Stark shift of methylglyoxal at 15 kV/cm

Treat methylglyoxal (SMILES CC(=O)C=O), with the dihedral O–C–C–O near 180°, as a rigid rotor with principal axes a, b and c, ignoring nuclear spin and any torsion or inversion (whose tunnelling can average away a component of a real dipole). Its calculated dipole (B3LYP/def2-SVPD) is 0.17 D along the a axis and 1.05 D along the b axis. With no angular momentum about the field, a state is a function of the field's direction n = (x, y, z) in the frame (a, b, c). In GHz, with its rounded rotational constants, a coupling of 0.5034 per D·kV/cm and L = −i n×∇ on the unit sphere,

H = 9.08 L_x² + 4.41 L_y² + 3.03 L_z² − 1.28x − 7.93y.

Bound its lowest eigenvalue E, and how well 15 kV/cm orients the dipole. All claims are about this model, not about experiment.

Bounds, including derived ones and any figure marked "at least", are rounded outwards (lower ones down, upper ones up), and the field term's minimum is rounded down. Gaps and percentages come from the printed bounds.

The field term alone gives E ≥ −8.03264. To use the kinetic energy, take Barta's bound E ≥ min Hψ/ψ with ψ = exp(k·n). The linear part of this local energy is (7.44k_x − 1.28)x + (12.11k_y − 7.93)y, when k_z = 0, and the rest is −9.08(n×k)_x² − 4.41(n×k)_y² − 3.03(n×k)_z². Cancelling the linear part, with k ≈ (0.172, 0.655, 0), proves E ≥ −4.03. The better choice k = (0.1, 0.48, 0) has

Hψ/ψ ≈ −0.536x − 2.117y − 0.698x² + 0.291xy − 0.03y² − 2.136z².

Add 2.14(x² + y² + z² − 1), which is zero, and complete the squares:

1.442(x + 0.1009y − 0.1859)² + 2.095(y − 0.4924)² + 0.003868z² − 2.698.

Done in exact fractions, this gives E ≥ −2.70.

From above, k = (0.15, 0.6, 0) has |⟨n⟩| = coth 2|k| − 1/(2|k|) = 0.375571, with |k| = 0.618466, and energy (0.375571/0.618466)(3.72·0.15² + 6.055·0.6² − 1.28·0.15 − 7.93·0.6). Hence E ≤ −1.631.

For a convergent ladder, keep the spherical harmonics up to J, and within the rest replace the field term by its minimum, about −8.03264. That lowers H and leaves only shell J + 1 coupled; higher shells lie above 3.03(J + 2)(J + 3) − 8.03264. At J = 0 the coupled levels solve E = −1.28²/[3(−0.593 − E)] − 7.93²/[3(4.077 − E)], the rest of shell 1 lies at 5.457, and the bound is the least of all these.

J | lower | Ritz (upper) | gap/|E| | time
0 | −3.2 | 0 | 194% | 4 ms
1 | −1.667 | −1.590 | 4.7% | 4 ms
2 | −1.64600 | −1.64538 | 0.038% | 4 ms
3 | −1.6459037 | −1.6459015 | 0.00013% | 5 ms
4 | −1.6459035 | −1.6459034 | 6.1×10⁻⁶% | 6 ms

So the exponentials miss E by 64% from below and 0.91% from above, and the ladder passes them at J = 1 and J = 2. Second-order perturbation theory, −(1.28²/7.44 + 7.93²/12.11)/3 = −1.804, is too low by at least 0.15. Harmonic libration about the field, with quanta 6.977 and 12.00, gives half their sum less 8.03264, or 1.456, too high by at least 3.1. Taken alone, the dipole along a gives [−0.072884, −0.072883] and the dipole along b gives [−1.5874, −1.5873]; their sum is too low by at least 0.014.

E is concave in the field, and its slope against the relative field is −√(1.28² + 7.93²)⟨cos⟩, for the angle between dipole and field. At 14.85 and 15.15 kV/cm it is at least −1.61571 and −1.67633, against at most −1.6459 midway. So (−1.61571 + 1.6459)/0.01 ≤ √(1.28² + 7.93²)⟨cos⟩ ≤ (−1.6459 + 1.67633)/0.01, and for methylglyoxal ⟨cos⟩ lies in [0.3758, 0.3789]. The last Ritz state has ⟨n⟩ = (0.091, 0.367, 0), uncertified, for a dipole along (0.159, 0.987, 0). The next eigenvalue of this H, 7.44 above E without a field, lies in [6.780139, 6.780140] by the last row's matrices, which is 8.42604 to 8.42605 above it.

Gaps and ratios use the printed bounds unless stated. Intermediate decimals and uncertified values are each rounded from full precision, but the libration estimate uses the printed ones. The comparisons with E use the table's best bounds, which are tighter than the worked exponentials'.